Model of an ion on sidebands of two modes with a Kerr term and a cross-Kerr term: bounds on ⟨b†b⟩

A doublet (σz = ±1, σ₊ = σ₋† = |↑⟩⟨↓|) couples to untruncated oscillators a and b. In units of a's quantum,
H = a†a + b†b + 0.1σz + 0.2a†²a² + 0.25a†a b†b + 0.1(a²σ₊ + a†²σ₋) + 0.4(b†σ₊ + bσ₋).
Enclose ⟨b†b⟩ in the lowest of the states that H connects to |0,1,↓⟩ (no quanta in a, one in b).

Bounds are rounded outwards (lower ones down, upper ones up), and pivots are rounded down. Widths come from the printed numbers.

a²σ₊ annihilates |0,1,↓⟩, and b†σ₊ and a†²σ₋ alternately generate |0,1,↓⟩, |0,2,↑⟩, |2,2,↓⟩, |2,3,↑⟩, |4,3,↓⟩, …. In this chain d(n) = ⟨n|H|n⟩ and β(n) = ⟨n−1|H|n⟩², counting sites from 0.
|2j,j+1,↓⟩: d(2j) = 2j + (j+1) − 0.1 + 0.2(2j)(2j−1) + 0.25(2j)(j+1) = 1.3j² + 3.1j + 0.9, β(2j) = 0.01(2j)(2j−1).
|2j,j+2,↑⟩: d(2j+1) = 2j + (j+2) + 0.1 + 0.2(2j)(2j−1) + 0.25(2j)(j+2) = 1.3j² + 3.6j + 2.1, β(2j+1) = 0.16(j+2).
Thus d = 0.9, 2.1, 5.3, 7, 12.3, 14.5, 21.9, 24.6, … and β = 0, 0.32, 0.02, 0.48, 0.12, 0.64, 0.3, 0.8, ….

The lowest state is a trial state for H + εb†b, whose lowest level therefore obeys E(ε) ≤ E(0) + ε⟨b†b⟩. So E(0) is needed from above, and E(±ε) from below. The state ψ = (100, −40, 1) has Σψ² = 11601 and Σdψ² = 9000 + 3360 + 5.3 = 12365.3, and the links subtract 2(4000√0.32 + 40√0.02) ≥ 4536.7, so ⟨H⟩ ≤ (12365.3 − 4536.7)/11601 ≤ 0.6749. Its own value of b†b, (10000 + 3200 + 2)/11601 ≈ 1.14, is no bound.

For ε = 0.05, d(2j) = 1.3j² + 3.15j + 0.95 and d(2j+1) = 1.3j² + 3.65j + 2.2. For any weight q > 0, a link can lower the energy by at most qψ(n)² + (β/q)ψ(n−1)², by a completed square. So H ≥ diag R, with R(n) = d(n) − q(n) − β(n+1)/q(n+1) and q(0) = 0. The weights q(2j) = 2(2j) and q(2j+1) = 2(j+2) give
R(2j) = 1.3j² + 3.15j + 0.95 − 2(2j) − 0.08 = 1.3j² − 0.85j + 0.87,
R(2j+1) = 1.3j² + 3.65j + 2.2 − 2(j+2) − 0.005(2j+1) = 1.3j² + 1.64j − 1.805.
Beyond site 3, R(n) ≥ R(4) = 4.37 ≥ x = 0.7313, so there the pivots of H − x, eliminated inwards by p(n) = d(n) − x − β(n+1)/p(n+1), are at least q(n). From q(4) = 8, rounding down:
p(3): 6.4187 − 0.12/8 → 6.4037
p(2): 4.6687 − 0.48/6.4037 → 4.5937
p(1): 1.4687 − 0.02/4.5937 → 1.4643
p(0): 0.2187 − 0.32/1.4643 → 0.0001
All are positive, so E(0.05) ≥ 0.7313.

For ε = −0.05, d(2j) = 1.3j² + 3.05j + 0.85 and d(2j+1) = 1.3j² + 3.55j + 2. The same q gives R(2j) = 1.3j² − 0.95j + 0.77 and R(2j+1) = 1.3j² + 1.54j − 2.005. Beyond site 3, R(n) ≥ R(4) = 4.07 ≥ x = 0.6176, and from q(4) = 8:
p(3): 6.2324 − 0.12/8 → 6.2174
p(2): 4.5824 − 0.48/6.2174 → 4.5051
p(1): 1.3824 − 0.02/4.5051 → 1.3779
p(0): 0.2324 − 0.32/1.3779 → 0.0001
So E(−0.05) ≥ 0.6176.

Hence ⟨b†b⟩ ≥ (0.7313 − 0.6749)/0.05 = 1.128 and ⟨b†b⟩ ≤ (0.6749 − 0.6176)/0.05 = 1.146. With more digits in the energies, and ⟨b†b⟩ ≈ 1.14 as the scale:
last site kept | ε | lower | upper | width/⟨b†b⟩
1 | ±0.1 | 1.123 | 1.152 | 0.025
1 | ±0.01 | 1.06 | 1.21 | 0.13
1 | ±0.001 | 0.45 | 1.82 | 1.2
3 | ±0.1 | 1.130 | 1.145 | 0.013
3 | ±0.01 | 1.1362 | 1.1377 | 0.0013
3 | ±0.001 | 1.13684 | 1.13704 | 1.8e-4
5 | ±0.1 | 1.130 | 1.145 | 0.013
5 | ±0.01 | 1.1362 | 1.1377 | 0.0013
5 | ±0.001 | 1.13687 | 1.13702 | 1.3e-4

The curvature −E″(0) ≈ 0.14 adds about 0.14|ε| to the width at small ε, while errors in the energies are divided by |ε|. From the row with last site 5 and ε = ±0.001, 1.13687 ≤ ⟨b†b⟩ ≤ 1.13702.